Ground state of a quantum graph with three independent loops and five Dirichlet ends

The wires are AB, AD, AI, BC, CE, DF, EH, FG, FH, GH, GI, HJ, BO, CO, DO, EO, IO of length 1. On each, the Hamiltonian is −d²/dx². At an end marked O, ψ = 0. At the vertices A to J, ψ is continuous and its outgoing slopes add up to zero. Bound the lowest level λ₁.

Bounds are rounded outwards (lower ones down, upper ones up), and the tabulated energies are rounded up. Gaps come from the printed bounds.

The total length is 17, and cutting HJ would isolate a part from O, so rearrangement onto an interval with one free end gives λ₁ ≥ π²/1156 ≥ 0.00853.

The torsion function w solves −w″ = 1. Its vertex values, named after the vertices, obey Σ(own − neighbour's)/ℓ = Σℓ/2, summed over a vertex's wires, of lengths ℓ:

6A − 2B − 2D − 2I = 3
−2A + 6B − 2C = 3
−2B + 6C − 2E = 3
−2A + 6D − 2F = 3
−2C + 6E − 2H = 3
−2D + 6F − 2G − 2H = 3
−2F + 6G − 2H − 2I = 3
−E − F − G + 4H − J = 2
−2A − 2G + 6I = 3
−2H + 2J = 1

So (A, B, C, D, E, F, G, H, I, J) = (178, 123, 116, 168, 150, 251, 251, 259, 168, 284)/50.

wire | ℓ | w, with x from the first end | maximum | ∫w | ∫w²
AB | 1 | 89/25 − 3x/5 − x²/2 | 89/25 at A | 3.09333 | 9.67
AD | 1 | 89/25 + 3x/10 − x²/2 | 3.605 at x = 3/10 | 3.54333 | 12.56
AI | 1 | 89/25 + 3x/10 − x²/2 | 3.605 at x = 3/10 | 3.54333 | 12.56
BC | 1 | 123/50 + 9x/25 − x²/2 | 2.525 at x = 9/25 | 2.47333 | 6.12
CE | 1 | 58/25 + 59x/50 − x²/2 | 3 at E | 2.74333 | 7.57
DF | 1 | 84/25 + 54x/25 − x²/2 | 5.020 at F | 4.27333 | 18.49
EH | 1 | 3 + 67x/25 − x²/2 | 5.180 at H | 4.17333 | 17.81
FG | 1 | 251/50 + x/2 − x²/2 | 5.145 at x = 1/2 | 5.10333 | 26.05
FH | 1 | 251/50 + 33x/50 − x²/2 | 5.238 at x = 33/50 | 5.18333 | 26.87
GH | 1 | 251/50 + 33x/50 − x²/2 | 5.238 at x = 33/50 | 5.18333 | 26.87
GI | 1 | 251/50 − 29x/25 − x²/2 | 5.020 at G | 4.27333 | 18.49
HJ | 1 | 259/50 + x − x²/2 | 142/25 at J | 5.51333 | 30.42
BO | 1 | 123/50 − 49x/25 − x²/2 | 2.460 at B | 1.31333 | 2.23
CO | 1 | 58/25 − 91x/50 − x²/2 | 58/25 at C | 1.24333 | 2.00
DO | 1 | 84/25 − 143x/50 − x²/2 | 84/25 at D | 1.76333 | 4.05
EO | 1 | 3 − 5x/2 − x²/2 | 3 at E | 19/12 | 3.26
IO | 1 | 84/25 − 143x/50 − x²/2 | 84/25 at I | 1.76333 | 4.05

For a positive function, the least value of −w″/w is a lower bound (Barta), so λ₁ ≥ 1/max w ≥ 0.1760. As a trial state, w gives λ₁ ≤ ∫w/∫w² ≈ 56.767/229.07, at most 0.2479.

Grounding one more vertex (ψ = 0 there) gives a lowest level of at most λ₂. The new torsion function peaks at 4.557 for A, 5.122 for B, 5 for C, 4.256 for D, 3.945 for E, 2.489 for F, 2.489 for G, 2.286 for H, 4.256 for I and 3.548 for J. With H grounded it has A = 873/382, B = 330/191, C = 267/191, D = 693/382, E = 369/382, F = 633/382, G = 633/382, I = 693/382, J = 1/2 and peaks on AD and on AI, so Barta gives λ₂ ≥ 0.437.

The energy of w is 56.767/229.07 ≈ 0.2478, and its variance is 17/229.07 − 0.2478² ≈ 0.0128. Temple's bound is 0.2478 − 0.0128/(0.437 − 0.2478), so λ₁ ≥ 0.1801, above Barta's 0.1760. Each further step solves −v″ = w and replaces w by v. The table gives its energy and variance, and Temple's bound both with λ₂ ≥ 0.437 and with λ₂ ≥ 0.888, which an exact count of levels proves.

step | upper | variance | lower, with 0.437 | with 0.888 | smaller gap/upper | time so far
1 | 0.24782 | 0.0128 | 0.1801 | 0.2278 | 8.1% | <1 ms
2 | 0.24005 | 0.00035 | 0.23827 | 0.23950 | 0.23% | 3 ms
3 | 0.2395901 | 2.24×10⁻⁵ | 0.239476 | 0.239555 | 0.015% | 5 ms
4 | 0.23955956 | 1.52×10⁻⁶ | 0.2395518 | 0.2395572 | 0.00099% | 8 ms